Four charged spinless bosons on a sphere around a monopole

Four charged spinless bosons move on a continuous sphere of radius R = 0.2 bohr, pierced evenly by four flux quanta (all Landau levels, no Zeeman term). In units of R and ħ²/mR², and with kinetic momenta π, H = Σ½πᵢ² + ΣV over six pairs, with V = 0.2/r along the chord r. E is the lowest level with L = 0.

Bounds are rounded outwards (lower ones down, upper ones up). Gaps come from the printed numbers.

Shells l = 2, 3, 4, 5, … have energies 1, 4, 8, 13, … This symmetry first occurs in the configuration (2)⁴, and has 1, 1, 3, 1, 2, 2, 3, … multiplets at kinetic energies 4, 7, 10, 11, 14, 16, 17, … So r ≤ 2 gives E ≥ 4 + 6 × 0.1 = 4.6.

In Legendre polynomials 1/r = ΣPₖ and r = 4/3 − (4/5)P₁ − (4/21)P₂ − (4/45)P₃ − (4/77)P₄ − … By exchange symmetry and angular momentum J, that state and the first of some other symmetries have these numbers of pairs.
pair | J | ⟨1/r⟩ = ⟨P₀⟩ + ⟨P₁⟩ + … | ⟨r⟩ | L = 0 | L = 5 | L = 6 | L = 8
(2)², symmetric | 0 | 1 − 2/3 + 2/7 − 1/14 + 1/126 = 5/9 | 20/11 | 14/5 | 0 | 0 | 0
(2)², symmetric | 2 | 1 − 1/3 − 3/49 + 2/49 + 1/441 = 286/441 | 2600/1617 | 8/7 | 3 | 15/7 | 0
(2)², symmetric | 4 | 1 + 4/9 + 4/49 + 1/196 + 1/15876 ≈ 1.5312 | 0.96177 | 72/35 | 3 | 27/7 | 6
For L = 0, first order is 4 + 0.2 × (1.5556 + 0.7412 + 3.1499), so E ≤ 5.090. Bazley's V ≥ Π(ΠV⁻¹Π)⁻¹Π, with Π projecting on this configuration, puts 1/⟨r⟩ for ⟨1/r⟩, giving 4 + 0.2 × (1.5400 + 0.7108 + 2.1389) ≈ 4.878. The untouched levels start at 7, so E ≥ 4.877.

Projecting V + c on all products under a kinetic cut leaves the others above cut − 6c. For example 1/(V + 3.8) ≈ 0.251 − 0.0109P₁ − 0.00974P₂ − 0.00884P₃ − … Against Rayleigh–Ritz there, relative to the Coulomb shift 1.07:
cut | multiplets | c | lower | upper | gap | time
10 | 2 | 0.8 | 5.003 | 5.081 | 7.3% | 20 ms
16 | 8 | 1.8 | 5.033 | 5.074 | 3.8% | 90 ms
20 | 18 | 2.4 | 5.040 | 5.073 | 3.1% | 0.26 s
28 | 38 | 3.8 | 5.047 | 5.073 | 2.4% | 1.5 s
At the last cut c = 0 would give 5.008. Altogether 5.047 ≤ E ≤ 5.073. In the trial state's main configurations, the projected (and trial) state has weight 0.997 (0.996) in (2)⁴ and 0.002 (0.003) in (2)³(3), and its pairs average P₁ ≈ −0.224 (−0.224), P₂ ≈ 0.132 (0.130) and P₃ ≈ −0.028 (−0.028).

The same method encloses those other symmetries' lowest levels.
symmetry | first in | first order | lowest level | against E
L = 5 | (2)⁴ | 4 + 0.2 × (1.9456 + 4.5936) ≈ 5.308 | [5.235, 5.271] | 0.162 to 0.224 above
L = 6 | (2)⁴ | 4 + 0.2 × (1.3897 + 5.9061) ≈ 5.459 | [5.372, 5.418] | 0.299 to 0.371 above
L = 8 | (2)⁴ | 4 + 0.2 × (9.1872) ≈ 5.837 | [5.685, 5.743] | 0.612 to 0.696 above